The hyperfine ground state of a copper complex with 4 nuclei

A spin 1/2, S₁, has H = Σ A S₁·I (model values, MHz) with 1 × ⁶³Cu (I = 3/2, A = 40), 1 × ¹H (I = 1/2, A = 2) and 2 × ¹H (I = 1/2, A = −6). Bound the lowest energy E₀.

Bounds are rounded outwards (lower ones down, upper ones up), term by term in the sums for δ. Errors come from the printed bounds.

E₀ is at least the sum of the minima of H's parts, and for spins a ≤ b a dot product lies between −a(b+1) and ab. Nucleus by nucleus, E₀ ≥ −40×(1/2)×(3/2 + 1) − 2×(1/2)×(1/2 + 1) − 2×6×(1/2)×(1/2) = −54.5.

Call the groups' total spins S₂ to S₄. A star of bonds has no sign problem, so by Perron–Frobenius the ground state has each at its largest size, K = 3/2 for S₂, 1/2 for S₃ and 2×1/2 = 1 for S₄. Lieb–Mattis gives its total spin, S = |3/2 + 1/2 − 1 − 1/2| = 1/2. The collinear state gives E₀ ≤ −(1/2)×(40×3/2 + 2×1/2 + 6×1) = −33.5, and group by group E₀ ≥ −40×(1/2)×(3/2 + 1) − 2×(1/2)×(1/2 + 1) − 6×(1/2)×1 = −54.5.

Slice the couplings into nested layers, each with one coupling to a sum of spins S(…):
  38 S₁·S₂ ≥ −38×(1/2)×(3/2 + 1) = −47.5
  2 S₁·S(2,3) ≥ −2×(1/2)×(2 + 1) = −3
  −6 S₁·S₄ ≥ −6×(1/2)×1 = −3
So E₀ ≥ −53.5.

The negative couplings give at least −3, and the positive ones can be treated better. For spin 1/2 and A > 0 the ground state has every group up and the central spin down, mixed with single flip-flops. Its energy is −ΣAK/2 − δ, where the secular equation reads δ = Σ A²K/(2ΣAK + 2δ − A). Here 2ΣAK = 122 and A²K = 40²×3/2 = 2400, 2²×1/2 = 2. The right side falls with δ, so upper and lower bounds alternate, starting from half the largest A:
  δ ≤ 20 gives δ ≥ 2400/122 + 2/160 ≥ 19.67 + 0.01 = 19.68
  δ ≥ 19.68 gives δ ≤ 2400/121.36 + 2/159.36 ≤ 19.78 + 0.02 = 19.8
So E₀ ≥ −3 − (122/4 + 19.8) = −53.3.

From above, couple spins of sizes a and b to c (a ⊗ b → c), step by step. In a coupled state Sᵢ acts as gᵢS(X) (projection theorem), with g = 1 at first. Joining X to Y adds the energy G times the product S(X)·S(Y), where G = Σ A gᵢgⱼ over the bonds between them:
  Align S(1,4) to 3/2: g = 1/3 for spin 1/2 and 2/3 for spin 1, inner bonds −6×0.5 = −3.
  S(1,4) with S₂, 3/2 ⊗ 3/2 → 0: product (0 − 3.75 − 3.75)/2 = −3.75, G = 40×(1/3) = 40/3, energy −50.
So E₀ ≤ −3 − 50 = −53, with S = 1/2 carried by S₃.

Diagonalizing 11 states certifies −53.098 ≤ E₀ ≤ −53.097 MHz. Measured from the upper end, and relative to the 19.597 that it gains below the collinear state, the errors are 7.2% for nuclei, 7.2% for groups, 2.1% for layers, 1.0% for δ and 0.49% for the coupled state. At total Sᶻ = 1/2, ⟨Sᶻ⟩ ≈ −0.064 for S₁, 0.290 for S₂, 0.465 for S₃ and −0.191 for S₄.